A renormalized lower bound for the spin-½ XY J₁–J₂ chain with off-diagonal exchange

Each site n ∈ ℤ has a spin Sₙ of length ½ (ħ = 1), and

H = Σₙ [−SˣₙSˣₙ₊₁ − 0.25 SʸₙSʸₙ₊₁ − 0.75 SˣₙSˣₙ₊₂ − 0.1875 SʸₙSʸₙ₊₂ + 0.5 (SᶻₙSˣₙ₊₁ + SˣₙSᶻₙ₊₁)].

Bound the ground-state energy per site, e, by consistent marginals that a matrix-product tensor compresses.

Bounds are rounded outwards (lower ones down, upper ones up). Gaps come from the printed numbers.

Take the matrix-product state with A(↑) = [[25, 4], [−4, 6]] and A(↓) = [[−19, 5], [−5, −5]]. On the entries 11, 12, 22 of a symmetric M, its transfer map M → ΣAMAᵀ is [[986, 10, 41], [−5, 204, −1], [41, 2, 61]], with leading eigenvalue 987.75. Contracting with the left and right fixed points [[0.958, 0.006], [0.006, 0.042]] and [[0.958, −0.006], [−0.006, 0.042]] (shown rounded) gives ⟨SˣₙSˣₙ₊₁⟩ = 0.22951, ⟨SʸₙSʸₙ₊₁⟩ = 0.02111, ⟨SˣₙSˣₙ₊₂⟩ = 0.22913, ⟨SʸₙSʸₙ₊₂⟩ = 0.00611 and ⟨SᶻₙSˣₙ₊₁ + SˣₙSᶻₙ₊₁⟩ = −0.13612, so e ≤ −0.4758. Bond dimension χ = 16 gives e ≤ −0.475893. The best product state found has −0.470696, which puts the correlation energy at about 0.005197. Gaps to −0.475893, in brackets below, are fractions of that.

Minimizing the energy over density matrices of a window whose left and right marginals agree gives e ≥ −0.4827 on 3 sites (131%), −0.4827 on 4 (131%), −0.47650 on 5 (12%), −0.47650 on 6 (12%) and −0.475964 on 7 (1.4%), the last in 2 s.

Beyond six sites, keep only ω = (1⊗W⊗1)ρ(1⊗W⊗1)ᵀ, of side 4χ², where W sends the inner spins to the product of their matrices: ↑↑ → [[609, 124], [−124, 20]], ↑↓ → [[−495, 105], [46, −50]], ↓↑ → [[−495, −46], [−105, −50]], ↓↓ → [[336, −120], [120, 0]], and so on. If R and L multiply in one more spin's matrix on the right and on the left, the next length's ω′ ⪰ 0 has tr_right ω′ = (1⊗R)ω(1⊗R)ᵀ and tr_left ω′ = (L⊗1)ω(L⊗1)ᵀ. The true state meets all these conditions whatever the tensor, so each entry below is a lower bound on e. A column ends when it stalls, closes the gap or grows costly.

sites | side of ρ | the tensor above | a χ = 3 tensor with energy −0.475889 | a χ = 4 tensor with energy −0.475892
8 | 256 | −0.475968 (1.4%), 0.2 s | −0.475964 (1.4%), 0.4 s | −0.475964 (1.4%), 3 s
12 | 4096 | −0.475943 (0.96%), 0.3 s | −0.475897 (0.077%), 1 s | −0.475896 (0.058%), 14 s
16 | 65536 | −0.475943 (0.96%), 0.4 s | −0.475896 (0.058%), 2 s | not run
24 | 2²⁴ | not run | −0.475896 (0.058%), 4 s | not run

Compression leaves a gap of 0.000003 at best in this table, 24 times smaller than the 0.000071 of seven full sites. A random χ = 2 tensor gives −0.47608 (3.6%) on 12 sites. Altogether −0.475896 ≤ e ≤ −0.475893. The lower bound comes from the table's entry for 12 sites and χ = 4, and the upper from the state with χ = 16, by separate certificates that are not printed.

uncertified mean | optimum on 12 sites, χ = 4 | a trial state of large χ
SˣₙSˣₙ₊₁ | 0.2291 | 0.2291
SʸₙSʸₙ₊₁ | 0.0227 | 0.0227
SˣₙSˣₙ₊₂ | 0.2286 | 0.2286
SʸₙSʸₙ₊₂ | 0.0069 | 0.0069
SᶻₙSˣₙ₊₁ + SˣₙSᶻₙ₊₁ | −0.1368 | −0.1367